Glauber dynamics of a lattice gas on the breathing pyrochlore lattice

Every site of the breathing pyrochlore lattice (each site has 3 up-tetrahedron bonds and 3 down-tetrahedron bonds) has a particle (●) or none (○). A configuration's weight has a factor 1/2 per up-tetrahedron bond with both ends occupied, 0 per down-tetrahedron bond with both ends occupied and 1/4 per particle. At rate 1 each site is redrawn given the rest. Bound the generator's least nonzero decay rate Δ, for all large periodic systems whose sides are multiples of 6 cells.

All bounds and ranges are rounded outwards (lower limits down, upper ones up). The percentage width comes from the printed bounds.

Dobrushin's bound. A one-site difference between two coupled copies heals at rate 1. It spreads to a neighbour no faster than its influence, the total variation by which it changes that neighbour's law. So Δ ≥ 1 − Σ influence. Throughout, outside neighbours are treated as independent, even if shared or adjacent, which only adds cases. A site's law, as one neighbour (the partner) changes, with one row for each value of its odds:
other neighbours | odds ●:○ without the partner | P(●) if the partner is ●, ○ | influence
up-tetrahedron bond:
up-tetrahedron ●●, down-tetrahedron ●●● | 0:1 | 0, 0 | 0
up-tetrahedron ●●, down-tetrahedron ○○○ | 1:16 | 1/33, 1/17 | 16/561
up-tetrahedron ●○, down-tetrahedron ○○○ | 1:8 | 1/17, 1/9 | 8/153
up-tetrahedron ○○, down-tetrahedron ○○○ | 1:4 | 1/9, 1/5 | 4/45
down-tetrahedron bond:
up-tetrahedron ●●●, down-tetrahedron ●● | 0:1 | 0, 0 | 0
up-tetrahedron ●●●, down-tetrahedron ○○ | 1:32 | 0, 1/33 | 1/33
up-tetrahedron ●●○, down-tetrahedron ○○ | 1:16 | 0, 1/17 | 1/17
up-tetrahedron ●○○, down-tetrahedron ○○ | 1:8 | 0, 1/9 | 1/9
up-tetrahedron ○○○, down-tetrahedron ○○ | 1:4 | 0, 1/5 | 1/5
Here 1 − (3·4/45 + 3·1/5) gives Δ ≥ 2/15.

Pairs. Minus the generator is a sum H of projectors hₓ = 1 − (conditional average over site x), which commute unless adjacent, so H² ≥ H + Σ{h,h′} over bonds. Also {h,h′} ≥ −c(h + h′), with c the two sites' maximal correlation given the rest. The largest distinct values:
bond | their odds without each other | joint weights | c²
up-tetrahedron | 1:4, 1:4 | [[1,8], [8,32]] | 32²/(9·40·9·40) = 16/2025
down-tetrahedron | 1:4, 1:4 | [[0,1], [1,4]] | 1²/(1·5·1·5) = 1/25
So the largest c on each bond equals the largest influence, and this gains nothing on Dobrushin.

The coefficient of h may depend on the other sites, which h leaves alone. An exact check shows {h,h′} + ah + a′h′ ≥ 0 with these a, listed by the site's odds without its partner, for partner ●, ○ (a dash where h vanishes):
up-tetrahedron bond: 1:16 → 0.223, 0.023; 1:8 → 0.28, 0.038; 1:4 → 0.351, 0.053
down-tetrahedron bond: 1:32 → –, 0.031; 1:16 → –, 0.059; 1:8 → –, 0.112; 1:4 → –, 0.201
Over its bonds, a site's a add up to 3·0.223 + 3·0.031 = 0.762 amid up-tetrahedron ●●●, down-tetrahedron ○○○; 0.023 + 2·0.28 + 3·0.059 = 0.76 amid up-tetrahedron ●●○, down-tetrahedron ○○○; 2·0.038 + 0.351 + 3·0.112 = 0.763 amid up-tetrahedron ●○○, down-tetrahedron ○○○; 3·0.053 + 3·0.201 = 0.762 amid up-tetrahedron ○○○, down-tetrahedron ○○○. The largest possible sum is 0.763, so Δ ≥ 0.237.

Clusters. A semidefinite program shares the products in H² among the bonds and the connected sets of k sites, so that each set's Σb{h,h′} + Σah is ≥ 0 for every boundary. Then Δ ≥ 1 − Σa, summed over the sets that contain a site.
k | shapes | boundary cases | Δ ≥ (each a constant) | Δ ≥ (each a depends on the neighbours) | unknowns in the latter | seconds
2 | 2 | 23 | 0.133 | 0.242 | 10 | 0.03
3 | 3 | 145 | 0.566 | 0.597 | 41 | 0.1
4 | 6 | 734 | 0.710 | 0.721 | 92 | 1
Without the positive products of non-neighbours, k = 4 gives 0.721.

Upper bound. Δ ≤ ⟨H²⟩/⟨H⟩ for any test function. Take Σεₓuₓ, with u = 1, 0 on ●, ○ and ε having phases in multiples of π/3 whose differences have mean cosine −1/3 on up-tetrahedron bonds and −1/3 on down-tetrahedron bonds (averaging over the pattern's symmetric images gives every such bond that mean). With dₓ = hₓuₓ, the ratio is 1 + 2Σ_bonds Re(ε*ε′)⟨dd′⟩/Σ_sites |ε|²⟨d²⟩. Each average lies between its extremes over all boundary conditions of a surrounding patch:
patch | ⟨d²⟩ | ⟨dd′⟩ up-tetrahedron | ⟨dd′⟩ down-tetrahedron | Δ ≤
10 sites (0.04 s) | 0.081 to 0.143 | 0.004 to 0.0115 | 0.013 to 0.0257 | 0.882
14 sites (0.06 s) | 0.081 to 0.137 | 0.004 to 0.0107 | 0.0131 to 0.0245 | 0.876
20 sites (0.9 s) | 0.081 to 0.115 | 0.00408 to 0.00874 | 0.0132 to 0.0223 | 0.850
Per cell, the last is 1 + (−4·0.00408 − 4·0.0132)/(4·0.115). So 0.721 ≤ Δ ≤ 0.850, a width of 15% of the upper bound.